The ground-state spin of Fe₆ as a sulfide-bridged octahedron

All 6 sites are Fe²⁺ (s = 2). H = Σ J Sᵢ·Sⱼ over 12 bonds (model values, cm⁻¹):
J = 50 on 1–2, 1–3, 1–5, 1–6, 2–3, 2–4, 2–6, 3–4, 3–5, 4–5, 4–6, 5–6
Without diagonalizing, which total spin from 0 to 12 has the least energy E(S)? M is the total Sᶻ.

Bounds are rounded outwards (lower ones down, upper ones up). Differences and the percentage come from the printed bounds.

Lieb–Mattis fails on the loop 1–2–3–1, with its 3 antiferromagnetic bonds. A best collinear state turns 2, 5 down and frustrates 1–3, 1–6, 3–4, 4–6, for an energy −2400 + 2×800 = −800 and |M| = 4. Others tie with it at |M| = 0.

S(A) sums the spins on the sites A, and a ⊗ b → c gives the sizes of two spins and of their sum. In a coupled state Sᵢ acts as gᵢS(A) (projection theorem), with g = 1 at first. Joining A to B adds the energy K times the product S(A)·S(B), where K = Σ J gᵢgⱼ over the bonds between them:
  Align S(1,4) to 4: g = 1/2.
  Align S(2,5) to 4: g = 1/2.
  Align S(3,6) to 4: g = 1/2.
  S(1,4) with S(3,6), 4 ⊗ 4 → 4: product (20 − 20 − 20)/2 = −10, K = 4×50×(1/2)×(1/2) = 50, energy −500; g scales by 1/2 and 1/2.
  S(1,3,4,6) with S(2,5), 4 ⊗ 4 → 0: product (0 − 20 − 20)/2 = −20, K = 8×50×(1/4)×(1/2) = 50, energy −1000.
So min E ≤ −500 − 1000 = −1500, with S = 0. DMRG finds nothing lower, which leaves E(0) ≤ −1500. Any sector with a lower bound above that is out.

Split H − 200M into solvable pieces and their symmetry images, whose minima add up to a lower bound. M′ is a piece's own M:
  12.5 S(1,2,3)² − 50M′ is least at spin 1: 12.5×2 − 50×1 = −25 [8 images]
Bonds in several pieces get their full J: 2×25 = 50 on 1–2 (and bonds equivalent by symmetry). The pieces' fields total 4×50 = 200 on every site. Subtract the squares' s(s+1) terms, 1800. The sum is −8×25 − 1800 = −2000, so at M = S, E(S) ≥ −2000 + 200S. That reaches −1500 at S ≈ 2.50, and excludes S ≥ 3.

A moment bound minimizes ⟨H⟩ requiring only ⟨O†O⟩ ≥ 0 for spin polynomials O of a given degree (at degree 3, scalars and vectors on connected sites), and that S² acts as S(S+1) in the moments used. Optimality adds two facts about a sector's lowest state: ⟨[H, Sᵢ·Sⱼ×Sₖ]⟩ = 0, and ⟨[O, [H, O]]⟩ ≥ 0 for O = Σ c Sᵢ·Sⱼ. Certified bounds on E(S) (costs are for S = 0), with a dash where one wasn't run:
S | multiplets | degree 1 (2 moments, <0.1 s) ≥ | degree 2 (11, <0.1 s) ≥ | + optimality (11, <0.1 s) ≥ | + degree 3 (41, 0.9 s) ≥ | trial ≤
0 | 65 | −1800.1 | −1500.1 | −1500.1 | −1500.1 | −1500.0
1 | 180 | −1750.1 | −1450.1 | −1450.1 | −1450.1 | −1449.9
2 | 260 | −1650.1 | −1350.1 | – | – | –
The spins not listed are already excluded.

Degree 1 removes none; degree 2 removes S = 1 and 2. E(0) is enclosed to 0.1 cm⁻¹ (0.0067% of 1500). So the ground state has S = 0. The lowest level of another spin lies between −1450.1 + 1500 = 49.9 and −1449.9 + 1500.1 = 50.2 cm⁻¹ higher.

Uncertified, symmetrized ⟨Sᵢ·Sⱼ⟩ at S = 0 in the last relaxation (trial state in brackets), for one bond of each symmetry class: −2.50 (−2.50) on 1–2.